A one-dimensional cluster A₂B with contact forces

The real line holds two bosons A of mass 1 and one particle B of mass 4. H = Σpᵢ²/2mᵢ + Σgᵢⱼδ(xᵢ − xⱼ) over three pairs (ħ = 1), where g(AA) = −1 and g(AB) = −1. Is A₂B stable, and where is the bottom E of its spectrum?

Decimal bounds, including those on the margin of stability, are rounded outwards (lower ones down, upper ones up). Percentages come from the printed bounds.

A pair of reduced mass μ has the cusp exp(−κ|x|), with κ = −μg: κ(AA) = 1 × 1/2 = 1/2 and κ(AB) = 1 × 4/5 = 4/5. So A₂ is bound at −½ × 1/2 × 1 = −1/4 and AB is bound at −½ × 4/5 × 1 = −2/5.

Hall–Post: the internal kinetic energy is the sum of the pairs' relative ones with weights (mᵢ + mⱼ)/6, and each weight divides that pair's energy. That gives E ≥ −(1/4)/(1/3) − 2 × (2/5)/(5/6) = −171/100 = −1.7100.

Barta: E is at least the least Hψ/ψ of any positive ψ. The product ψ of the three cusps cancels every δ, and decays in each gap at the rate a = Σκ of the pairs spanning it. With vᵢ = −∂ᵢ ln ψ/mᵢ, the two orderings up to reflection have
ordering | a | v | Hψ/ψ = −Σ½mv² | probability
AAB | 13/10, 8/5 | −13/10, −3/10, 2/5 | −169/200 − 9/200 − 8/25 = −121/100 | 13/21
ABA | 13/10, 13/10 | −13/10, 0, 13/10 | −169/200 − 169/200 = −169/100 | 8/21
The least value, in ABA, proves E ≥ −169/100 = −1.6900. The probabilities go as 1/Πa, halved for ABA with no separate mirror image, and averaging gives E ≤ −39/28 ≤ −1.3928.

The v need not be a gradient. Squaring ∂ᵢ + mᵢvᵢ proves E ≥ −max Σ½mv² whenever the separation speeds of two neighbours, before and after their exchange, add up to at least −2g: 2 for AA and 2 for AB. The optimum rounds to this, with v reversed and negated in mirror images.
ordering | v | Σ½mv²
AAB | −1.38, −0.38, 0.44 | 1.4116
ABA | −1.18, 0, 1.18 | 1.3924
In AAB, for instance, AA has 2 × 1 = 2 and AB has 0.82 + 1.18 = 2 with ABA. Hence E ≥ −1.4116.

For an upper bound, let the rate in a gap depend freely on the two groups that it separates: a = 1.3 for A–AB and 1.7 for B–A₂.
ordering | probability | v | Σ½mv² | contacts Σga
AAB | 0.6047 | −1.3, −0.4, 0.425 | 1.286 | −1.3 − 1.7 = −3
ABA | 0.3953 | −1.3, 0, 1.3 | 1.690 | −1.3 − 1.3 = −2.6
The unrounded entries give E ≤ −1.3959, and sums of 3, 8 and 24 such functions, with identical particles told apart and then symmetrized, give −1.3986, −1.3993 and −1.3994 (0.59 s).

Against E ≤ −1.3994, relative gaps are 22% for Hall–Post, 21% for Barta and 0.29% for the unrounded v, whose bound is −1.4035 (7 ms). Uncertified, the optimum's multipliers (and the trial state) give probability 0.575 (0.592) to AAB and 0.425 (0.408) to ABA, while ⟨δ⟩ is 0.79 (0.78) for AA and 1.01 (1.01) for AB.

Thresholds are −2/5 for A + AB and −1/4 for B + A₂. So A₂B is stable, by at least 0.9994 and at most 1.0035, against A + AB.